Testing the pair occupations of four fermion modes

Let pᵢ = ⟨nᵢ⟩ and pᵢⱼ = ⟨nᵢnⱼ⟩, in percent. Does any state, with any mixture of particle numbers, have these values?
  (a) p₁ = 40, p₂ = 38, p₃ = 62, p₄ = 48, p₁₂ = 8, p₁₃ = 32, p₁₄ = 12, p₂₃ = 32, p₂₄ = 10, p₃₄ = 32
  (b) p₁ = 50, p₂ = 40, p₃ = 50, p₄ = 40, p₁₂ = 20, p₁₃ = 10, p₁₄ = 10, p₂₃ = 10, p₂₄ = 15, p₃₄ = 10
  (c) p₁ = 50, p₂ = 55, p₃ = 30, p₄ = 35, p₁₂ = 20, p₁₃ = 10, p₁₄ = 5, p₂₃ = 5, p₂₄ = 20, p₃₄ = 5
  (d) p₁ = 52, p₂ = 32, p₃ = 56, p₄ = 58, p₁₂ = 22, p₁₃ = 18, p₁₄ = 38, p₂₃ = 0, p₂₄ = 8, p₃₄ = 38

(a) A two-body density matrix must obey the N-representability conditions D, G and Q. Their diagonal parts say that a pair's four outcomes have nonnegative probabilities, pᵢⱼ, pᵢ − pᵢⱼ, pⱼ − pᵢⱼ and 100 − pᵢ − pⱼ + pᵢⱼ:
modes | both | first only | second only | neither
1 2 | 8 | 32 | 30 | 30
1 3 | 32 | 8 | 30 | 30
1 4 | 12 | 28 | 36 | 24
2 3 | 32 | 6 | 30 | 32
2 4 | 10 | 28 | 38 | 24
3 4 | 32 | 30 | 16 | 22
For three modes, the unknown ⟨nᵢnⱼnₖ⟩ cancels between opposite outcomes. All three agree with probability 100 − pᵢ − pⱼ − pₖ + pᵢⱼ + pᵢₖ + pⱼₖ (the T1 condition), and i alone differs with pᵢ − pᵢⱼ − pᵢₖ + pⱼₖ (T2):
modes | agree | each alone differs
1 2 3 | 32 | 32, 30, 6
1 2 4 | 4 | 30, 32, 34
1 3 4 | 26 | 28, 10, 36
2 3 4 | 26 | 28, 8, 38

All pass. But X = n₁ + n₂ − n₃ + n₄ is a whole number, so X(X − 1)/2 ≥ 0. As n² = n, its mean in percent would be
  p₃ + p₁₂ − p₁₃ + p₁₄ − p₂₃ + p₂₄ − p₃₄ = 62 + 8 − 32 + 12 − 32 + 10 − 32 = −4,
so no state has these values.

(b) For pairs:
modes | both | first only | second only | neither
1 2 | 20 | 30 | 20 | 30
1 3 | 10 | 40 | 40 | 10
1 4 | 10 | 40 | 30 | 20
2 3 | 10 | 30 | 40 | 20
2 4 | 15 | 25 | 25 | 35
3 4 | 10 | 40 | 30 | 20
For triples:
modes | agree | each alone differs
1 2 3 | 0 | 30, 20, 50
1 2 4 | 15 | 35, 15, 35
1 3 4 | −10 | 40, 40, 30
2 3 4 | 5 | 25, 45, 25

The negative entry for modes 1, 3 and 4 rules them out. In another form, X = n₁ + n₃ + n₄ − 1 is a whole number, so X(X − 1)/2 ≥ 0. Its mean in percent would be
  100 − p₁ − p₃ − p₄ + p₁₃ + p₁₄ + p₃₄ = 100 − 50 − 50 − 40 + 10 + 10 + 10 = −10,
so no state has these values.

(c) For pairs:
modes | both | first only | second only | neither
1 2 | 20 | 30 | 35 | 15
1 3 | 10 | 40 | 20 | 30
1 4 | 5 | 45 | 30 | 20
2 3 | 5 | 50 | 25 | 20
2 4 | 20 | 35 | 15 | 30
3 4 | 5 | 25 | 30 | 40
For triples:
modes | agree | each alone differs
1 2 3 | 0 | 25, 40, 35
1 2 4 | 5 | 45, 20, 30
1 3 4 | 5 | 40, 20, 35
2 3 4 | 10 | 35, 40, 15

All pass. But X = n₁ + n₂ + n₃ + n₄ − 1 is a whole number, so X(X − 1)/2 ≥ 0. Its mean in percent would be
  100 − p₁ − p₂ − p₃ − p₄ + p₁₂ + p₁₃ + p₁₄ + p₂₃ + p₂₄ + p₃₄ = 100 − 50 − 55 − 30 − 35 + 20 + 10 + 5 + 5 + 20 + 5 = −5,
so no state has these values.

(d) For pairs:
modes | both | first only | second only | neither
1 2 | 22 | 30 | 10 | 38
1 3 | 18 | 34 | 38 | 10
1 4 | 38 | 14 | 20 | 28
2 3 | 0 | 32 | 56 | 12
2 4 | 8 | 24 | 50 | 18
3 4 | 38 | 18 | 20 | 24
For triples:
modes | agree | each alone differs
1 2 3 | 0 | 12, 28, 60
1 2 4 | 26 | 0, 40, 34
1 3 4 | 28 | 34, 38, 0
2 3 4 | 0 | 62, 26, 12

All pass, and a mixture of occupations has these values: 18% 0010, 20% 0011, 10% 0100, 12% 1001, 18% 1011, 14% 1100, 8% 1101.